Counting the bound states of a sech-type well on the line

(a) A particle on the line has H = −d²/dx² + V with V = −2 sech²x − 4 sech⁴x (ħ²/2m = 1). How many levels E₀ < E₁ < … lie below the continuum among even states? Also enclose the highest of them.
(b) As in (a), with V = −10 sech²x − 4 sech⁴x.
(c) As in (a), with V = −16 sech²x − 4 sech⁴x.

Bounds are rounded outwards (lower ones down, upper ones up). Gaps and percentages come from the rounded numbers as printed.

(a) All levels below are those among even states. Put y = sech²x ∈ (0, 1], so that y′ = −2y tanh x, tanh²x = 1 − y and V = −2y − 4y². The continuum starts at 0, which is also the min–max value of any level that doesn't exist.

The Pöschl–Teller potential V₀ = −6y has levels eₙ = −(2 − 2n)² for n < 1, and a continuum from 0. Since
  V − V₀ = 4y − 4y² = 4y(1 − y) ≥ 0
min–max gives E₁ ≥ 0. So there is at most one level among even states.

The state ψ = (sech x)^a has ⟨yⁿ⁺¹⟩/⟨yⁿ⟩ = 2(a + n)/(2a + 2n + 1), and kinetic energy a²/(2a + 1). So ⟨H⟩ = a²/(2a + 1) − 4a/(2a + 1) − 16a(a + 1)/((2a + 1)(2a + 3)), which has a minimum near a = 2.23, and a = 2 gives E₀ ≤ 4/5 − 8/5 − 96/35 = −124/35 < −3.5428. That is below 0, so the count among even states is exactly one.

For real W(x), integrating ‖ψ′ + Wψ‖² by parts gives H = A†A + U, with A = d/dx + W and U = V + W′ − W². As A†A ≥ 0, E₀ ≥ inf U, and a number lies under U if the difference can be written with no negative term. With W = (a + by + ky²) tanh x, U = −a² + (a² − 2ab + a − 2b − 2)y + (2ab − 2ak − b² + 3b − 4k − 4)y² + (2ak + b² − 2bk + 5k)y³ + (2bk − k²)y⁴ + k²y⁵, and inf U is largest near a = 1.89, b = 0.593 and k = −0.0340. For W = (47/25 + 3y/5 − 9y²/250) tanh x,
  W′ = 17y/25 + 243y²/125 − 9y³/50 and W² = 2209/625 − 799y/625 − 6348y²/3125 − 837y³/3125 + 2781y⁴/62500 − 81y⁵/62500
  U = −2209/625 − 26y/625 − 77y²/3125 + 549y³/6250 − 2781y⁴/62500 + 81y⁵/62500
  U + 3557/1000 = (y − 5/6)²[(1 − y)[y(513/12500 − 81y/62500) + 1233/50000] + 37/5000] + 121/360000 + 11y/24000 ≥ 0
so E₀ ≥ −3557/1000 = −3.557.

So −3.5570 ≤ E₀ ≤ −3.5428, a gap of 0.40% of its binding energy. Numerically (uncertified) E₀ ≈ −3.55519. On the same scale the lower bound misses it by 0.051%, and the upper by 0.35%.

(b) Put y = sech²x ∈ (0, 1], so that y′ = −2y tanh x, tanh²x = 1 − y and V = −10y − 4y².

The Pöschl–Teller potential V₀ = −20y has levels eₙ = −(4 − 2n)² for n < 2, and a continuum from 0. Since
  V − V₀ = 10y − 4y² = y(10 − 4y) ≥ 0
min–max gives E₂ ≥ 0. So there are at most two levels among even states.

Take φ = sech x and the orthogonal χ = (y − 2/3)φ. Matrix elements are taken as (g, Hh) = ∫(g′h′ + Vgh). Averaging over the normalized φ², ⟨yⁿ⁺¹⟩/⟨yⁿ⟩ = 2(n + 1)/(2n + 3), so ⟨y⟩ = 2/3, ⟨y²⟩ = 8/15, ⟨y³⟩ = 16/35 and ⟨y⁴⟩ = 128/315. Then
  (φ, Hφ) = ⟨1 − 11y − 4y²⟩ = 1 − 22/3 − 32/15 = −127/15
  (φ, Hχ) = ⟨−2/3 + 31y/3 − 31y²/3 − 4y³⟩ = −2/3 + 62/9 − 248/45 − 64/35 = −352/315
  (χ, Hχ) = ⟨4/9 − 80y/9 + 221y²/9 − 41y³/3 − 4y⁴⟩ = 4/9 − 160/27 + 1768/135 − 656/105 − 512/315 = −244/945
  ‖χ‖² = ⟨4/9 − 4y/3 + y²⟩ = 4/9 − 8/9 + 8/15 = 4/45
The Ritz values solve (E + 127/15)(E + 61/21) = 30976/2205, so E₀ ≤ −199/35 − √((292/105)² + 30976/2205) < −10.352 and E₁ ≤ −199/35 + √((292/105)² + 30976/2205) < −1.018. That is below 0, so the count among even states is exactly two.

The Pöschl–Teller potential V₀ = −1419y/100 has levels eₙ = −(33/10 − 2n)² for n < 33/20, and a continuum from 0. Since
  V − V₀ = 419y/100 − 4y² = y(419/100 − 4y) ≥ 0
min–max gives E₁ ≥ −169/100.

So −1.690 ≤ E₁ ≤ −1.018, a gap of 65% of its binding energy. Numerically (uncertified) E₁ ≈ −1.0357. On the same scale the lower bound misses it by 63%, and the upper by 1.7%.

(c) Put y = sech²x ∈ (0, 1], so that y′ = −2y tanh x, tanh²x = 1 − y and V = −16y − 4y².

The Pöschl–Teller potential V₀ = −20y has levels eₙ = −(4 − 2n)² for n < 2, and a continuum from 0. Since
  V − V₀ = 4y − 4y² = 4y(1 − y) ≥ 0
min–max gives E₂ ≥ 0. So there are at most two levels among even states.

Take φ = sech²x and the orthogonal χ = (y − 4/5)φ. Averaging over the normalized φ², ⟨yⁿ⁺¹⟩/⟨yⁿ⟩ = 2(n + 2)/(2n + 5), so ⟨y⟩ = 4/5, ⟨y²⟩ = 24/35, ⟨y³⟩ = 64/105 and ⟨y⁴⟩ = 128/231. Then
  (φ, Hφ) = ⟨4 − 20y − 4y²⟩ = 4 − 16 − 96/35 = −516/35
  (φ, Hχ) = ⟨−16/5 + 24y − 104y²/5 − 4y³⟩ = −16/5 + 96/5 − 2496/175 − 256/105 = −368/525
  (χ, Hχ) = ⟨64/25 − 128y/5 + 1296y²/25 − 128y³/5 − 4y⁴⟩ = 64/25 − 512/25 + 31104/875 − 8192/525 − 512/231 = −1856/9625
  ‖χ‖² = ⟨16/25 − 8y/5 + y²⟩ = 16/25 − 32/25 + 24/35 = 8/175
The Ritz values solve (E + 516/35)(E + 232/55) = 16928/1575, so E₀ ≤ −730/77 − √((2026/385)² + 16928/1575) < −15.680 and E₁ ≤ −730/77 + √((2026/385)² + 16928/1575) < −3.280. That is below 0, so the count among even states is exactly two.

With the same comparison to V₀ = −20y, min–max gives E₁ ≥ −4.

So −4.000 ≤ E₁ ≤ −3.280, a gap of 22% of its binding energy. Numerically (uncertified) E₁ ≈ −3.2855. On the same scale the lower bound misses it by 22%, and the upper by 0.17%.